Band bottom of a hexagonal array of quantum dots with plane group p6

A particle in the infinite continuum has H = −∇²/(4π²) + V. The cell is spanned by two unit vectors 120° apart. With centres in fractional coordinates, V = −12 in discs of radius 0.11 centred at (1/30, 1/3), (0.3, 29/30), (1/3, 0.3), (2/3, 0.7), (0.7, 1/30) and (29/30, 2/3); and V = 0 elsewhere. Bound its least energy E₀.

Bounds are rounded outwards (lower ones down, upper ones up), and each term in a sum's upper bound is rounded up. Percentage widths come from the printed numbers.

The discs fill f = 6×π×0.11²/(√3/2) ≈ 0.263364 of the cell. So ⟨V⟩ ≈ −3.1604, its variance is σ² ≈ 27.94, and −12 ≤ E₀ ≤ −3.16. Wave vectors are listed in the reciprocal basis, so exp(2πi G·r) is periodic for integers G = (h, j), and |G|² = (4/3)[h² + hj + j²]. The ground state is periodic, and every wave but the constant has kinetic energy t = |G|² ≥ 4/3. Temple's bound fails, since 4/3 − 12 doesn't exceed ⟨V⟩. Capping all those t at 4/3 lowers H to 4/3 + V minus 4/3 times the projector on the constant. So E is a lower bound if 4/3 + V − E is positive, with harmonic mean at least 4/3. At E = −11.05 that mean is 1/(0.263364/(4/3 − 0.95) + 0.736636/(4/3 + 11.05)) ≈ 1.340.

The Fourier coefficients are V(G) = V f F S, where F = 2J₁(x)/x at x = 2π|G| × radius, and S is the mean of exp(−2πi G·r) over the centres. Let w sum |V(G)|² over a set of equivalent G, so that by Parseval the w total σ². Off the constant, H ≥ t − 12, so by the Schur complement any E below −32/3 with Σ w/(t − 12 − E) ≤ ⟨V⟩ − E is a lower bound. Try E = −10.73, with F and w calculated from unrounded values:

G | count | t | x | F | S | w | w/(t − 1.27) ≤
(1, 0) | 6 | 4/3 | 0.80 | 0.922 | 0.056 | 0.1621 | 2.560
(1, 1) | 6 | 4 | 1.38 | 0.779 | −0.481 | 8.421 | 3.085
(2, 0) | 6 | 16/3 | 1.60 | 0.714 | −0.132 | 0.530 | 0.131
(1, 2) | 6 | 28/3 | 2.11 | 0.537 | 0.236 | 0.966 | 0.120
(2, 1) | 6 | 28/3 | 2.11 | 0.537 | −0.248 | 1.065 | 0.133
(3, 0) | 6 | 12 | 2.39 | 0.436 | 0.873 | 8.658 | 0.807
(2, 2) | 6 | 16 | 2.76 | 0.305 | −0.396 | 0.872 | 0.060
(1, 3) | 6 | 52/3 | 2.88 | 0.266 | 0.464 | 0.9155 | 0.057
(3, 1) | 6 | 52/3 | 2.88 | 0.266 | −0.184 | 0.145 | 0.010

The remaining 6.205, or 22% of σ², has t ≥ 64/3 and adds at most 0.310. The total, 7.273, is under ⟨V⟩ − E ≥ 7.569, so E₀ ≥ −10.73, which beats −11.05.

In real space, cut out a disc of radius 0.158 around each dot, with a free (Neumann) wall, which can only lower the energy. These don't overlap, and H ≥ 0 between them. At E = −7.53 the radial solution J₀(qr) has q ≈ 13.284, no node, and u′/u ≈ −13.75 at r = 0.11. The outer solution, with decay rate 17.242 and no slope at the wall, has the lower value −13.77 there. Joined, they make a positive u with Hu ≥ Eu, so E₀ ≥ −7.53, which is better than −10.73.

Now keep all waves below t = Λ, and write [g] for a function's matrix in them. Schur's bound subtracts ([V²] − [V]²)/(Λ − 12 − E) from [V]. Capping the kinetic energy at Λ replaces [V] by [1/(Λ + V − E)]⁻¹ − Λ + E, since a positive g is at least [1/g]⁻¹. Either way, E is a lower bound if t plus that matrix has no eigenvalue below E.

waves | Λ | Ritz (upper) | Schur | capped | width/(⟨V⟩ − E₀) | time
1 | 4/3 | −3.16 | −13.40 | −11.05 | 220% | 3 ms
7 | 4 | −3.47 | −12.04 | −9.37 | 164% | 3 ms
19 | 28/3 | −4.79 | −9.67 | −7.79 | 84% | 3 ms
73 | 28 | −6.67 | −7.02 | −6.94 | 7.5% | 8 ms
199 | 76 | −6.731 | −6.804 | −6.796 | 1.8% | 37 ms
595 | 676/3 | −6.749 | −6.763 | −6.763 | 0.39% | 0.5 s

So −6.763 ≤ E₀ ≤ −6.749. The table's percentages take ⟨V⟩ − E₀ as 3.5886. From 73 waves on, the width falls about as Λ^−1.4. The Ritz state has kinetic energy 2.7, and 78% of its weight in the discs, which fill 26%.

Second-order perturbation theory has Σw/t ≈ 0.122 + 2.105 + 0.099 + 0.104 + 0.114 + 0.722 + 0.055 + 0.053 + 0.008, plus at most 0.291. Its energy, in [−6.84, −6.54], isn't placed on either side of E₀ by these bounds.

At other strengths:

V scaled by | ⟨V⟩ | capped, one wave | E₀ from 199 waves
−1 | 3.16 | 0.32 | [1.289, 1.306]
0.25 | −0.79 | −2.16 | [−1.031, −1.026]
1 | −3.16 | −11.05 | [−6.796, −6.731]
4 | −12.64 | −47.03 | [−40.08, −39.64]